Exactly solvable pieces for the spin-3/2 Heisenberg model on the triangle-decorated simple cubic lattice, J = (1, 1)

Spins 3/2 sit on the infinite simple cubic lattice with an extra site joined to both ends of every bond. Its 3D cell has four sites (A, B1 to B3), and A(1,0,0) is A shifted by (1,0,0) cells. Each cell's nine bonds form two symmetry classes:
class 1, J₁ = 1: A–A(1,0,0), A–A(0,1,0), A–A(0,0,1) (original bonds, making a connected net)
class 2, J₂ = 1: A–B1, A–B1(0,1,0), A–B2, A–B2(0,0,1), A–B3, A–B3(−1,0,0) (making a connected net)
H = Σ J Sᵢ·Sⱼ counts each bond once, with ħ = 1. Bound the ground-state energy per site, e.

Decimal bounds are rounded outwards (lower ones down, upper ones up). Gaps and percentages come from the printed numbers.

Let cₖ be the mean of ⟨S·S⟩ over class k. The classes have 3/4 and 3/2 bonds per site, so e = (3/4)c₁ + (3/2)c₂. An operator inequality on a small piece, averaged over its symmetry copies, constrains c₁ and c₂ in any state. Minimizing e under such constraints gives a lower bound. A piece's sites are numbered as listed, and a sum of spins shares its letter with its quantum number.

Single bonds allow −15/4 ≤ c₁, c₂ ≤ 9/4, so e ≥ −135/16, with the optimum c = (−15/4, −15/4).

Stars.
(a) On the six-arm star {A, B1, B2, B3, B1(0,1,0), B2(0,0,1), B3(−1,0,0)}, K = S₂+…+S₇ and T = S₁+K give S₁·K = (1/2)T(T+1) − (1/2)K(K+1) − 15/8, with minimum −15 at (K, T) = (9, 15/2) (next −27/2 at (8, 13/2), then −12 at (7, 11/2)). Its six bonds of class 2 give 6c₂ ≥ −15, which the last optimum's −45/2 violates.
(b) On the twelve-arm star {A, B1, B2, B3, A(1,0,0), A(−1,0,0), A(0,1,0), A(0,−1,0), A(0,0,1), A(0,0,−1), B1(0,1,0), B2(0,0,1), B3(−1,0,0)}, K = S₂+…+S₁₃ and T = S₁+K give S₁·K = (1/2)T(T+1) − (1/2)K(K+1) − 15/8, with minimum −57/2 at (K, T) = (18, 33/2) (next −27 at (17, 31/2), then −51/2 at (16, 29/2)). Its six class-1 and six class-2 bonds give 6c₁ + 6c₂ ≥ −57/2, which the last optimum's −45 violates.
By (a) and (b), e = (1/8)(6c₂) + (1/8)(6c₁ + 6c₂) ≥ −15/8 − 57/16 = −87/16, now at c = (−9/4, −5/2).

Simplices.
(c) On the triangle {A, B1, A(0,−1,0)}, T = S₁+S₂+S₃ gives S₁·S₂ + S₁·S₃ + S₂·S₃ = (1/2)T(T+1) − 45/8, with minimum −21/4 at T = 1/2 (next −15/4 at 3/2, then −5/4 at 5/2). Its bonds 1–3 (class 1) and 1–2, 2–3 (class 2) give c₁ + 2c₂ ≥ −21/4, which the last optimum's −29/4 violates.
By (c), e = (3/4)(c₁ + 2c₂) ≥ −63/16, now at c = (−5/2, −11/8).

Complete multipartite pieces gain nothing, as c = (−5/2, −11/8) still satisfies the one inequality kept for these pieces: 4c₁ ≥ −12, from equal weights on the square {A, A(1,1,0), A(1,0,0), A(0,1,0)} (opposite corners first).

Pieces with weighted inner bonds.
(d) On the triangle {B1, A, A(0,−1,0)}, K = S₂+S₃ and T = S₁+K give 2S₁·K + S₂·S₃ = T(T+1) − (1/2)K(K+1) − 15/2, with minimum −39/4 at (K, T) = (2, 1/2) and (3, 3/2) (next −31/4 at (1, 1/2), then −27/4 at (2, 3/2)). Its bonds 2–3 (class 1) and 1–2, 1–3 (class 2), counted with their weights, give c₁ + 4c₂ ≥ −39/4, which the last optimum's −8 satisfies.
(e) On the bow tie {A, B1, A(0,−1,0), B2, A(0,0,−1)}, K = S₂+S₃, L = S₄+S₅, M = K+L and T = S₁+M give 4S₁·M + 3S₄·S₅ + 3S₂·S₃ = 2T(T+1) − 2M(M+1) + (3/2)L(L+1) + (3/2)K(K+1) − 30, with minimum −69/2 at (K, L, M, T) = (1, 1, 2, 1/2), (1, 2, 3, 3/2) and (2, 2, 4, 5/2) (next −63/2), up to swapping like groups of sites. Its bonds 1–3, 1–5 (class 1) and 1–2, 1–4, 2–3, 4–5 (class 2), counted with their weights, give 8c₁ + 14c₂ ≥ −69/2, which the last optimum's −157/4 violates.
By (d) and (e), e = (1/12)(c₁ + 4c₂) + (1/12)(8c₁ + 14c₂) ≥ −13/16 − 23/8 = −59/16, now at c = (−1/12, −29/12).

Trial states give upper bounds.
Point the spins in a plane, with A at 0°, B1 at 120°, B2 at 120°, B3 at 120°, and turn them by 240°, 120° and 120° per cell along the three axes. Then c₁ = (9/4)cos 120° and c₂ = (9/4)cos 120°, so e ≤ −81/32 = −2.53125.
Put B1, B2 and B3 down and A up in every cell. Then 0 of 3 and 6 of 6 bonds are antiparallel, so c = (9/4, −9/4) and e ≤ −27/16 = −1.6875.
On each antiparallel bond, with i up and j down, now apply exp(−2iθ SˣᵢSʸⱼ), and write s = sin θ, u = cos θ. These gates commute, and a partner of spin S shortens a site's mean spin by u^(2S). Summing 2S over a site's partners gives m = 18 (A) and 6 (B1, B2, B3). With g = uᵐ⁻¹, a gated bond's ⟨S·S⟩ is multiplied by gᵢgⱼ + s(gᵢ + gⱼ), and any other's by u^(2S) for each partner that its ends don't share:
  c₁ = (9/4)u³⁰
  c₂ = −(9/4)u²² − (9/4)su⁵ − (9/4)su¹⁷
At s = 0.18, c ≈ (1.37284, −2.24526) and e ≤ −2.3382.
Or isolate the three-arm star {A, B1, B2, B3}, repeated in every cell. Rotation-averaged ground states make all other bonds vanish. On {A, B1, B2, B3}, K = S₂+S₃+S₄ and T = S₁+K give S₁·K = (1/2)T(T+1) − (1/2)K(K+1) − 15/8, with minimum −33/4 at (K, T) = (9/2, 3). So e ≤ (−33/4)/4 = −33/16 = −2.0625.

Each row keeps the pieces above it, except in the last column. Gaps run from the exact fractions above to the −81/32 of the coplanar state, relative to its magnitude.
pieces added | inequalities kept for these pieces (the strongest for each left side) | e ≥ | gap | e ≥ from these and single bonds
single bonds | 4 | −8.4375 | 233% | −8.4375
stars | 7 | −5.4375 | 115% | −5.4375
simplices | 1 | −3.9375 | 56% | −3.9375
complete multipartite pieces | 1 | −3.9375 | 56% | −7.8750
pieces with weighted inner bonds | 34 | −3.6875 | 46% | −3.6875
The last column also rests on:
  for complete multipartite pieces, e = (3/2)c₂ + (3/16)(4c₁) ≥ −45/8 − 9/4 = −63/8
Of the inequalities kept in all rows together, 37 aren't printed above, as no bound in the table needs them.

So −3.6875 ≤ e ≤ −2.5312. The coplanar state, with c = (−9/8, −9/8), leaves slack 33/8 in (d) and 39/4 in (e). Multiplied by 1/12 and 1/12, that is 30% and 70% of the gap of 37/32. With e ≤ −81/32, single bonds and the lettered inequalities force c₁ ≤ 1.625; −2.500 ≤ c₂ ≤ 0.188.

Varying J₂ alone also uses:
  6c₁ ≥ −15, from equal weights on the six-arm star {A, A(1,0,0), A(−1,0,0), A(0,1,0), A(0,−1,0), A(0,0,1), A(0,0,−1)}
The bound is then a broken line:
J₂ | optimal c | e ≥
0 to 7/8 | (−5/2, −29/28) | −15/8 − (87/56)J₂
7/8 to 2 | (−1/12, −29/12) | −1/16 − (29/8)J₂